Quantum bond vibrations in a C₁₆H₁₂ skeleton with two five-membered rings and one six-membered ring

In a Su–Schrieffer–Heeger model without Coulomb terms, 16 π electrons in all, each of spin ½, move on 16 carbon atoms, bonded along 1–2–3–4–5–6–7–8–9–10–11–12–8, 3–16–15–14–4, 5–13–9. The one-electron matrix h has −t on each of the 18 bonds, and each t is the coordinate of its own untruncated oscillator, with the potential (t − 1)²/κ and the quantum ω. In units of an unstrained bond's hopping, κ = 0.4 and ω = 0.1. Enclose the ground energy E, counted from the free oscillators' zero-point energy.

Bounds are rounded outwards (lower ones down, upper ones up), and both terms of a bond's energy are rounded so as to lower it. The tables' gaps come from the printed numbers.

At t = 1, det(x + h) = x¹⁶ − 18x¹⁴ + 128x¹² − 4x¹¹ − 463x¹⁰ + 44x⁹ + 915x⁸ − 168x⁷ − 977x⁶ + 282x⁵ + 508x⁴ − 210x³ − 88x² + 56x − 7. The occupied Hückel levels are −2.425, −2.200, −1.614, −1.271, −1.212, −0.869, −0.516, −0.424, which before rounding give −21.061. A Lewis structure that doubles 1–2, 3–16, 4–5, 6–7, 8–12, 9–13, 10–11, 14–15, at t = 1.4, gives E ≤ −8·2.4 = −19.2.

At any geometry the electrons' energy is at least −tr|X|, with X = h − μ, and tr|X| ≤ tr(A + XA⁻¹X)/2 for every matrix A > 0. That is quadratic in the t's, so H lies above a set of softened harmonic oscillators. For μ = 0 and a diagonal A, each atom adds −A/2. A bond gains −ct², with c the mean of 1/A on its two atoms, and its ground energy is −c/(1 − κc) + (ω/2)(√(1 − κc) − 1).
A = 1.9, as in McClelland's bound, gives E ≥ −16·0.95 − 18(0.6667 + 0.0056) = −27.3014. Better, take A = 1.4 on the one atom with one bond, 1.8 on the ten atoms with two bonds and 2.2 on the five atoms with three bonds:
one bond of type 1–2: c = 40/63, 1 − κc = 47/63, energy −0.8511 − 0.0069
five bonds of type 2–2: c = 5/9, 1 − κc = 7/9, energy −0.7143 − 0.006
nine bonds of type 2–3: c = 50/99, 1 − κc = 79/99, energy −0.633 − 0.0054
three bonds of type 3–3: c = 5/11, 1 − κc = 9/11, energy −0.5556 − 0.0048
So E ≥ −(1·1.4 + 10·1.8 + 5·2.2)/2 − 1·0.858 − 5·0.7203 − 9·0.6384 − 3·0.5604 = −27.0863.

From above, relaxing the bonds to t = 1 + κp, with p the bond order, moves the levels to −2.96, −2.69, −2.00, −1.63, −1.51, −1.08, −0.67, −0.59, at an elastic cost of 2.615. From the unrounded levels, that determinant gives E ≤ −23.648, and mixing in states with one phonon and one electron–hole pair gives E ≤ −23.694 (40 ms). The unrounded levels' HOMO–LUMO gap goes from 0.210 to 0.383. The tables give upper minus lower bound relative to the upper bound's gain over Hückel, here 2.633. The choice A = |X|, with μ at the Fermi level, makes the inequality exact at one geometry. At the relaxed one its diagonal is 1.22, 1.71, 1.83, 1.80, 1.93, 1.60, 1.62, 1.90, 1.92, 1.48, 1.63, 1.46, 1.55, 1.53, 1.58, 1.51. The first two rows are worked above, and each later bound is a separate certificate with a full matrix A.
A | E ≥ | gap
a number | −27.3014 | 137%
by number of bonds | −27.0863 | 129%
|X| with every t ≈ 1.23 | no bound: the oscillators are unstable | undefined
|X| at the relaxed geometry | −23.963 | 10%
optimized (20 ms) | −23.919 | 8.5%

At the relaxed geometry the comparison potential touches the true one and is convex, so for classical nuclei that geometry is the global minimum (to 10⁻⁶ in energy). The optimized A leaves frequencies of 0.50 to 0.89 times ω. Against the determinant it loses 0.271, 9.9% of that in the potential's minimum and 90.1% in zero-point energy, while the phonon admixture gains 0.046. Uncertified:
bonds | Hückel p | relaxed t | mean t in the lower bound
1–2 | 0.87 | 1.36 | 1.35
2–3 | 0.45 | 1.16 | 1.17
3–4 | 0.44 | 1.17 | 1.17
3–16 | 0.66 | 1.28 | 1.26
4–5 | 0.52 | 1.23 | 1.20
4–14 | 0.55 | 1.21 | 1.22
5–6 | 0.59 | 1.22 | 1.22
5–13 | 0.46 | 1.17 | 1.20
6–7 | 0.69 | 1.29 | 1.28
7–8 | 0.56 | 1.21 | 1.22
8–9 | 0.49 | 1.18 | 1.19
8–12 | 0.55 | 1.25 | 1.22
9–10 | 0.41 | 1.14 | 1.16
9–13 | 0.70 | 1.30 | 1.28
10–11 | 0.73 | 1.31 | 1.29
11–12, 15–16 | 0.58 | 1.21 | 1.23
14–15 | 0.70 | 1.30 | 1.27

one change | range of relaxed t | E ≥, relaxed A | E ≥, optimized A | E ≤ | gap
ω = 0.03 | as above | −23.743 | −23.737 | −23.663 | 2.8%
ω = 0.3 | as above | −24.591 | −24.352 | −23.768 | 22%
ω = 0.5 | as above | −25.220 | −24.722 | −23.827 | 32%
ω = 1 | as above | −26.791 | −25.522 | −23.940 | 55%
κ = 0.1 | 1.04 to 1.09 | −21.791 | −21.786 | −21.717 | 11%
κ = 0.2 | 1.08 to 1.18 | −22.516 | −22.501 | −22.374 | 9.7%
κ = 0.3 | 1.11 to 1.27 | −23.239 | −23.212 | −23.033 | 9.1%
κ = 1.2 | 1.38 to 2.13 | unstable | −29.620 | −29.114 | 6.3%
κ = 1.5 | 1.44 to 2.43 | unstable | −31.804 | −31.219 | 5.8%